Barta's bound for the Heisenberg model on an 18-site fragment of the honeycomb lattice

For 18 spins 1/2, H = Σ Sᵢ·Sⱼ over 18 bonds: 1–3, 2–6, 3–4, 4–7, 5–6, 5–8, 7–8, 7–9, 8–10, 9–11, 10–12, 11–12, 11–14, 12–15, 13–14, 13–17, 15–16, 16–18. Bound the lowest energy E with total Sᶻ = 0, and the step from E to the lowest energy with Sᶻ = 1.

Bounds are rounded outwards (lower ones down, upper ones up) unless marked “about”. Errors and the step's range come from the printed bounds.

Rotating the sublattice {1,4,6,8,9,12,14,16,17} by π about z (Marshall) makes every exchange element −1/2, so E ≥ min Hψ/ψ for any ψ > 0 on the 48,620 configurations with 9 spins down. By Lieb–Mattis the ground state has spin (9 − 9)/2 = 0, so E is its energy. If a counts antiparallel bonds, ψ = 1 has Hψ/ψ = 4.5 − a. As a is at most 18 and averages 18×2×9×9/(18×17) = 162/17, −13.5 ≤ E ≤ −5.029.

Take ψ = tᵃ with t = 1.37. Exchanging an antiparallel bond's spins adds −½t^(the change in a) to the diagonal energy. The worst configuration at each a:
a | configurations | down spins of the worst | Hψ/ψ
18 | 2 | {1,4,6,8,9,12,14,16,17} | −4.5 − ½(4t⁻¹ + 4t⁻² + 8t⁻³ + 2t⁻⁴) ≥ −8.865
17 | 8 | {1,4,6,8,9,12,13,14,16} | −4 − ½(t + 4t⁻¹ + 3t⁻² + 7t⁻³ + 2t⁻⁴) ≥ −8.590
16 | 64 | {2,3,5,7,10,11,14,16,17} | −3.5 − ½(3 + 6t⁻¹ + 2t⁻² + 4t⁻³ + t⁻⁴) ≥ −8.643
15 | 288 | {1,4,6,8,9,10,14,16,17} | −3 − ½(t³ + 1 + 7t⁻¹ + 4t⁻² + 2t⁻³) ≥ −8.795
14 | 944 | {1,4,6,8,9,10,13,14,16} | −2.5 − ½(t³ + 2t + 1 + 5t⁻¹ + 3t⁻² + 2t⁻³) ≥ −8.669
13 | 2400 | {1,4,5,6,9,11,12,13,16} | −2 − ½(t³ + 4t + 5t⁻¹ + 3t⁻²) ≥ −8.650
12 | 4748 | {1,4,5,6,9,11,12,16,17} | −1.5 − ½(2t³ + 4t + 4t⁻¹ + 2t⁻²) ≥ −8.805
11 | 7224 | {2,3,5,7,8,13,14,15,16} | −1 − ½(3t³ + 3t + 1 + 3t⁻¹ + t⁻²) ≥ −8.774
10 | 8820 | {1,2,4,7,8,10,13,14,16} | −0.5 − ½(4t³ + 2t + 2 + 2t⁻¹) ≥ −8.743
9 | 8832 | {1,4,5,7,8,13,14,15,16} | −½(4t³ + t² + 2t + 1 + t⁻¹) ≥ −8.317
8 | 7216 | {1,3,5,6,9,11,12,15,17} | 0.5 − ½(4t³ + 2t² + 2t) ≥ −7.890
7 | 4592 | {2,4,6,7,9,11,12,15,17} | 1 − ½(t⁴ + 2t³ + 3t² + t) ≥ −6.834
6 | 2304 | {1,3,5,8,10,12,13,15,17} | 1.5 − ½(2t⁴ + 4t²) ≥ −5.777
5 | 880 | {1,2,5…9,11,14} | 2 − ½(t⁴ + 2t³ + t² + t) ≥ −3.957
4 | 276 | {1,2,3,4,6,7,9,11,14} | 2.5 − ½(2t⁴ + 2t²) ≥ −2.900
3 | 16 | {1,3,4,7…12} | 3 − ½(3t³) ≥ −0.858
2 | 6 | {1,3,4,7,9,11,13,14,17} | 3.5 − ½(2t⁴) ≥ −0.023
So E ≥ −8.865. Raising t worsens the row a = 12, and lowering it a = 18. Numerically, those values of a hold 11% and 5.5% of the true state's weight.

For comparison, H is the sum of the stars of 1, 2 and 3 bonds around {1,4,6,8,9,12,14,16,17}, with the minima −(1 + 2)/4, −(2 + 2)/4 and −(3 + 2)/4, so E ≥ −2×0.75 − 5×1 − 2×1.25 = −9.

The eigenvector certifies −7.80289 ≤ E ≤ −7.80288. Barta's and Rayleigh's bounds, each optimized, with parameters counted after symmetry and errors relative to that upper end:
  tᵃ (1 parameter, 0.1 s): −8.833 (13%) and −7.327 (6.1%)
  a factor per bond (5 parameters, 0.2 s): −8.520 (9.2%) and −7.580 (2.9%)
  + pairs at distance 2 (11 parameters, 0.3 s): −8.387 (7.5%) and −7.688 (1.5%)
  + all pairs (40 parameters, 2 s): −8.023 (2.8%) and −7.775 (0.36%)
Rayleigh's best t is about 1.684, and at its unrounded value Barta's bound is about −13.6.

With 8 spins down, such functions give [−7.951, −7.665]. So by them alone the singlet–triplet gap lies between −7.951 + 7.775 = −0.176 and −7.665 + 8.023 = 0.358, which doesn't even show its sign. That sector's eigenvector certifies [−7.69736, −7.69735], and the two eigenvectors narrow the difference to [0.10552, 0.10554].